Casimir bounds for Fe₆ as a sulfide-bridged octahedron

Sites 1, 2, 3, 6 are Fe³⁺ (s = 5/2); sites 4, 5 are Fe²⁺ (s = 2). H = Σ J Sᵢ·Sⱼ over 12 bonds (model values, cm⁻¹):
J = 300 on 1–2, 1–3, 1–6, 2–3, 2–6
J = 200 on 1–5, 2–4, 3–4, 3–5, 4–6, 5–6
J = 150 on 4–5
Bound E₀, the lowest of its 32,400 energies, by splitting H into solvable pieces.

Bounds are rounded outwards (lower ones down, upper ones up). Gaps, the slack and its shares come from the printed numbers.

If H is a sum of pieces, E₀ is at least the sum of their lowest eigenvalues. S(A) sums the spins on the sites A, so S(A)² = Σ s(s+1) + 2Σ Sᵢ·Sⱼ. Two such spins of sizes a and b, coupled to c (written a ⊗ b → c), have S(A)·S(B) = [c(c+1) − a(a+1) − b(b+1)]/2. Images are under the 4 symmetries generated by (1 2)(4 5) and (3 6).

Minimizing each bond, E₀ ≥ −5×300×(5/2)×(5/2 + 1) − 6×200×2×(5/2 + 1) − 150×2×(2 + 1) = −22425. That would need S₁·S(2,3,5,6) = −3×8.75 − 7 = −33.25, below its minimum −26.25.

A star is a site with some of its neighbours. A linear program shares the couplings among stars:
  150 S₁·S(2,3,5,6) ≥ −150×(5/2)×(19/2 + 1) = −3937.5; likewise S₂·S(1,3,4,6)
  150 S₃·S(1,2,4,5) ≥ −150×(5/2)×(9 + 1) = −3750; likewise S₆·S(1,2,4,5)
  25 S₄·S(2,3,5) ≥ −25×2×(7 + 1) = −400; likewise S₄·S(2,5,6), S₅·S(1,3,4) and S₅·S(1,4,6)
  25 S₄·S(3,5,6) ≥ −25×2×(7 + 1) = −400; likewise S₅·S(3,4,6)
Pairs in several pieces get their full J: 2×150 = 300 on 1–2, 1–3; 150 + 2×25 = 200 on 1–5, 3–4; 6×25 = 150 on 4–5 (and pairs equivalent by symmetry). So E₀ ≥ −2×3937.5 − 2×3750 − 4×400 − 2×400 = −17775. No weights do better: ⟨Sᵢ·Sⱼ⟩ = −6.25 on 1–2; −7.5 on 1–3, 1–6, 2–3, 2–6; −5 on 1–5, 2–4, 3–4, 3–5, 4–6, 5–6; −6 on 4–5 obeys all such inequalities at this energy. But it makes S(1,2,3)² = 26.25 + 2×(−6.25 − 2×7.5) = −16.25, below its minimum 0.75.

Adding triangles:
  25 S₃·S(1,2,4) ≥ −25×(5/2)×(7 + 1) = −500; likewise S₃·S(1,2,5), S₆·S(1,2,4) and S₆·S(1,2,5)
  75 S(1,2,3)² ≥ 75×(1/2)×(3/2) = 56.25; likewise S(1,2,6)²
  50 S(1,3,5)² ≥ 0; likewise S(1,5,6)², S(2,3,4)² and S(2,4,6)²
  37.5 S(3,4,5)² ≥ 37.5×(1/2)×(3/2) = 28.125; likewise S(4,5,6)²
Pairs in several pieces get their full J: 2×150 = 300 on 1–2; 150 + 100 + 2×25 = 300 on 1–3; 2×100 = 200 on 1–5; 100 + 75 + 25 = 200 on 3–4; 2×75 = 150 on 4–5 (and pairs equivalent by symmetry). Subtract the squares' s(s+1) terms, 925×8.75 + 350×6 = 10193.75. So E₀ ≥ −4×500 + 2×56.25 + 2×28.125 − 10193.75 = −12025. Bicliques such as S(1,4)·S(2,3,5,6) gain nothing.

S(A)², S(B)² and S(A)·S(B) commute, so mixed pieces are solvable too, bonded or not:
  175 S₃·S(1,2,4,5) + 37.5 S(1,2,4,5)² is least at 5/2 ⊗ 5 → 5/2: 175×(−15) + 37.5×30 = −1500 [2 images]
  100 S(1,2)·S(3,6) + 75 S(1,2)² is least at 4 ⊗ 5 → 1: 100×(−24) + 75×20 = −900
  25 S(1,5)·S(3,6) + 25 S(1,5)² is least at 5/2 ⊗ 5 → 5/2: 25×(−15) + 25×8.75 = −156.25 [2 images]
  −150 S₁·S₄ ≥ −150×(5/2)×2 = −750; likewise S₂·S₅
Pairs in several pieces get their full J: 150 + 2×75 = 300 on 1–2; 175 + 100 + 25 = 300 on 1–3; 2×75 − 150 = 0 on 1–4; 2×75 + 50 = 200 on 1–5; 175 + 25 = 200 on 3–4; 2×75 = 150 on 4–5 (and pairs equivalent by symmetry). Subtract the squares' s(s+1) terms, 350×8.75 + 200×6 = 4262.5. So E₀ ≥ −2×1500 − 900 − 2×156.25 − 2×750 − 4262.5 = −9975.

Any state's mean energy bounds E₀ from above. A collinear state with 3, 6 down frustrates 1–2, 1–5, 2–4, 4–5 and gives −4×1875 − 4×1000 + 600 + 2×1000 + 1875 = −7025. In a coupled state Sᵢ acts as gᵢS(A) (projection theorem), with g = 1 at first. Joining A to B adds the energy K times the product S(A)·S(B), where K = Σ J gᵢgⱼ over the bonds between them:
  Align S(1,4) to 9/2: g = 4/9 for s = 2 and 5/9 for s = 5/2.
  Align S(2,5) to 9/2: g = 4/9 for s = 2 and 5/9 for s = 5/2.
  Align S(3,6) to 5: g = 1/2.
  S(1,4) with S(2,5), 9/2 ⊗ 9/2 → 5: product (30 − 24.75 − 24.75)/2 = −9.75, K = 300×(5/9)×(5/9) + 2×200×(4/9)×(5/9) + 150×(4/9)×(4/9) = 17900/81, energy −58175/27; g scales by 1/2 and 1/2.
  S(1,2,4,5) with S(3,6), 5 ⊗ 5 → 0: product (0 − 30 − 30)/2 = −30, K = 4×300×(5/18)×(1/2) + 4×200×(2/9)×(1/2) = 2300/9, energy −23000/3.
So E₀ ≤ −58175/27 − 23000/3 < −9821.2, with S = 0.

method | certified E₀ | relative gap to −9836.4
12 bonds | ≥ −22425.0 | 128%
+ 66 stars | ≥ −17775.0 | 81%
+ 8 triangles | ≥ −12025.0 | 22%
+ 30 bicliques | ≥ −12025.0 | 22%
7 pieces as above | ≥ −9975.0 | 1.4%
SDP, ⟨O†O⟩ ≥ 0 for O linear in the spins (7 moments, <0.1 s) | ≥ −11594.3 | 18%
SDP, O quadratic (51 moments, <0.1 s) | ≥ −9846.3 | 0.10%
collinear | ≤ −7025.0 | 29%
coupled | ≤ −9821.2 | 0.15%
diagonalization (blocks ≤ 470, 0.3 s) | −9836.5 to −9836.4 | 0

Uncertified ⟨Sᵢ·Sⱼ⟩, averaged over images, in the ground state (coupled state in brackets): −2.30 (−3.01) on 1–2, −4.49 (−4.17) on 1–3, −2.43 (−2.41) on 1–5, −3.01 (−3.33) on 3–4, −2.51 (−1.93) on 4–5. The last split's slack, −9836.4 + 9975 = 138.6, divides among its pieces by how far their means in that state (from unrounded correlations) exceed their minima:
piece | mean | minimum | share with images
100 S(1,2)·S(3,6) + 75 S(1,2)² | −829 | −900 | 51%
25 S(1,5)·S(3,6) + 25 S(1,5)² | −127.8 | −156.25 | 41%
−150 S₁·S₄ | −744.7 | −750 | 8%
175 S₃·S(1,2,4,5) + 37.5 S(1,2,4,5)² | −1500 | −1500 | 0%

Diagonalization finds S = 0 for the ground state. It puts other total spins, led by 1, above −9786.6, so at least 49.8 cm⁻¹ higher.